Exactly solvable pieces for the mixed-spin (2, 3/2) Heisenberg model on the simplex-decorated square-octagon lattice, J = (1, 1/2, 1, 1)

Spins 2 (A sites) and 3/2 (B sites) sit on the infinite square-octagon lattice with every site replaced by a fully connected group of sites, one for each of its bonds. Its 2D cell has twelve sites (A1 to A4, B1 to B8), and A4(0,−1) is A4 shifted by (0,−1) cells. Each cell's 18 bonds form four symmetry classes:
class 1, J₁ = 1: A1–B1, A1–B3, A2–B2, A2–B4, A3–B6, A3–B8, A4–B5, A4–B7 (making three-site paths)
class 2, J₂ = 1/2: B1–B3, B2–B4, B5–B7, B6–B8 (making dimers)
class 3, J₃ = 1: B1–B2, B3–B6, B4–B5, B7–B8 (making dimers)
class 4, J₄ = 1: A1–A4(0,−1), A2–A3(1,0) (making dimers)
H = Σ J Sᵢ·Sⱼ counts each bond once, with ħ = 1. Bound the ground-state energy per site, e.

Decimal bounds are rounded outwards (lower ones down, upper ones up). Gaps and percentages come from the printed numbers.

Let cₖ be the mean of ⟨S·S⟩ over class k. The classes have 2/3, 1/3, 1/3 and 1/6 bonds per site, so e = (2/3)c₁ + (1/6)c₂ + (1/3)c₃ + (1/6)c₄. An operator inequality on a small piece, averaged over its symmetry copies, constrains c₁, c₂, c₃ and c₄ in any state. Minimizing e under such constraints gives a lower bound. A piece's sites are numbered as listed, and a sum of spins shares its letter with its quantum number.

Single bonds allow −9/2 ≤ c₁ ≤ 3 for spins 3/2 and 2, −15/4 ≤ c₂, c₃ ≤ 9/4 for spins 3/2 and 3/2 and −6 ≤ c₄ ≤ 4 for spins 2 and 2, so e ≥ −47/8, with the optimum c = (−9/2, −15/4, −15/4, −6).

Stars.
(a) On the two-arm star {B1, B2, A1}, K = S₂+S₃ and T = S₁+K give S₁·K = (1/2)T(T+1) − (1/2)K(K+1) − 15/8, with minimum −27/4 at (K, T) = (7/2, 2) (next −21/4 at (5/2, 1), then −15/4 at (3/2, 0) and (7/2, 3)). Its bonds 1–3 (class 1) and 1–2 (class 3) give c₁ + c₃ ≥ −27/4, which the last optimum's −33/4 violates.
(b) On the three-arm star {A1, B1, B3, A4(0,−1)}, K = S₂+S₃+S₄ and T = S₁+K give S₁·K = (1/2)T(T+1) − (1/2)K(K+1) − 3, with minimum −12 at (K, T) = (5, 3) (next −10 at (4, 2), then −8 at (3, 1) and (5, 4)). Its bonds 1–2, 1–3 (class 1) and 1–4 (class 4) give 2c₁ + c₄ ≥ −12, which the last optimum's −15 violates.
(c) On the three-arm star {B1, B2, B3, A1}, K = S₂+S₃+S₄ and T = S₁+K give S₁·K = (1/2)T(T+1) − (1/2)K(K+1) − 15/8, with minimum −9 at (K, T) = (5, 7/2) (next −15/2 at (4, 5/2), then −6 at (3, 3/2)). Its bonds 1–4 (class 1), 1–3 (class 2) and 1–2 (class 3) give c₁ + c₂ + c₃ ≥ −9, which the last optimum's −12 violates.
By (a), (b) and (c), e = (1/6)(c₁ + c₃) + (1/6)(2c₁ + c₄) + (1/6)(c₁ + c₂ + c₃) ≥ −9/8 − 2 − 3/2 = −37/8, now at c = (−3, −9/4, −15/4, −6).

Simplices.
(d) On the triangle {B1, B3, A1}, T = S₁+S₂+S₃ gives S₁·S₂ + S₁·S₃ + S₂·S₃ = (1/2)T(T+1) − 27/4, with minimum −27/4 at T = 0 (next −23/4 at 1, then −15/4 at 2). Its bonds 1–3, 2–3 (class 1) and 1–2 (class 2) give 2c₁ + c₂ ≥ −27/4, which the last optimum's −33/4 violates.
By c₃ ≥ −15/4, (b) and (d), e = (1/3)c₃ + (1/6)(2c₁ + c₄) + (1/6)(2c₁ + c₂) ≥ −5/4 − 2 − 9/8 = −35/8, now at c = (−3, −3/4, −15/4, −6).

Pieces with weighted inner bonds.
(e) On the tailed triangle {B1, B2, B3, A1}, K = S₃+S₄, L = S₂+K and T = S₁+L give S₁·L + S₃·S₄ = (1/2)T(T+1) − (1/2)L(L+1) + (1/2)K(K+1) − 27/4, with minimum −9 at (K, L, T) = (1/2, 2, 1/2) and (3/2, 3, 3/2) (next −8 at (5/2, 4, 5/2)). Its bonds 1–4, 3–4 (class 1), 1–3 (class 2) and 1–2 (class 3) give 2c₁ + c₂ + c₃ ≥ −9, which the last optimum's −21/2 violates.
(f) On the tailed triangle {A1, A4(0,−1), B1, B3}, K = S₃+S₄, L = S₂+K and T = S₁+L give 3S₁·L + 2S₃·S₄ = (3/2)T(T+1) − (3/2)L(L+1) + K(K+1) − 33/2, with minimum −63/2 at (K, L, T) = (2, 4, 2) and (3, 5, 3) (next −59/2 at (1, 3, 1)). Its bonds 1–3, 1–4 (class 1), 3–4 (class 2) and 1–2 (class 4), counted with their weights, give 6c₁ + 2c₂ + 3c₄ ≥ −63/2, which the last optimum's −75/2 violates.
By c₃ ≥ −15/4, (a), (e) and (f), e = (1/18)c₃ + (2/9)(c₁ + c₃) + (1/18)(2c₁ + c₂ + c₃) + (1/18)(6c₁ + 2c₂ + 3c₄) ≥ −5/24 − 3/2 − 1/2 − 7/4 = −95/24, now at c = (−3, 3/4, −15/4, −5).

Trial states give upper bounds.
Put A2, A3, B1, B3, B5 and B7 down and A1, A4, B2, B4, B6 and B8 up, reversing with each step along the first or second axis. Then 8 of 8, 0 of 4, 4 of 4 and 2 of 2 bonds are antiparallel, so c = (−3, 9/4, −9/4, −4) and e ≤ −73/24 < −3.0416.
On each antiparallel bond, with i up and j down, now apply exp(−2iθ SˣᵢSʸⱼ), and write s = sin θ, u = cos θ. These gates commute, and a partner of spin S shortens a site's mean spin by u^(2S). Summing 2S over a site's partners gives m = 10 (A1, A2, A3, A4) and 7 (B1, B2, B3, B4, B5, B6, B7, B8). With g = uᵐ⁻¹, a gated bond's ⟨S·S⟩ is multiplied by gᵢgⱼ + s(gᵢ + gⱼ), and any other's by u^(2S) for each partner that its ends don't share:
  c₁ = −3u¹⁵ − 3su⁶ − 3su⁹
  c₂ = (9/4)u⁶
  c₃ = −(9/4)u¹² − (9/2)su⁶
  c₄ = −4u¹⁸ − 8su⁹
At s = 0.13, c ≈ (−3.3718, 2.1378, −2.5871, −4.3944) and e ≤ −3.4863.

Each row keeps the pieces above it, except in the last column. Gaps run from the exact fractions above to the −3.4863 of the gated state, relative to its magnitude.
pieces added | inequalities kept for these pieces (the strongest for each left side) | e ≥ | gap | e ≥ from these and single bonds
single bonds | 8 | −5.8750 | 69% | −5.8750
stars | 7 | −4.6250 | 33% | −4.6250
simplices | 1 | −4.3750 | 25% | −4.8750
pieces with weighted inner bonds | 24 | −3.9584 | 14% | −4.1250
The last column also rests on:
  for simplices, e = (1/3)c₁ + (1/3)c₃ + (1/6)c₄ + (1/6)(2c₁ + c₂) ≥ −3/2 − 5/4 − 1 − 9/8 = −39/8
  for pieces with weighted inner bonds, e = (1/9)(−c₂) + (1/6)c₃ + (1/6)(2c₁ + c₂ + c₃) + (1/18)(6c₁ + 2c₂ + 3c₄) ≥ −1/4 − 5/8 − 3/2 − 7/4 = −33/8
Of the inequalities kept in all rows together, 26 aren't printed above, as no bound in the table needs them.

So −3.9584 ≤ e ≤ −3.4863. The gated state leaves slack 1.1629 in c₃ ≥ −15/4, 0.7911 in (a), 1.8071 in (e) and 2.3616 in (f). Multiplied by 1/18, 2/9, 1/18 and 1/18, that is 14%, 37%, 21% and 28% of the gap of 0.4721. With e ≤ −3.4863, the inequalities above force c₁ ≤ −1.083; c₂ ≥ −3.083; c₃ ≤ −1.083; c₄ ≤ −0.667.

Varying J₃ alone also uses:
  6c₁ + 2c₂ ≥ −39/2, from weights 3 (1–2, 1–3) and 2 (2–3) on the triangle {A1, B1, B3}
The bound is then a broken line:
J₃ | optimal c | e ≥
0 to 1/2 | (−4, 9/4, −11/4, −4) | −71/24 − (11/12)J₃
1/2 to 5/6 | (−15/4, 3/2, −3, −4) | −35/12 − J₃
5/6 to 2 | (−3, 3/4, −15/4, −5) | −65/24 − (5/4)J₃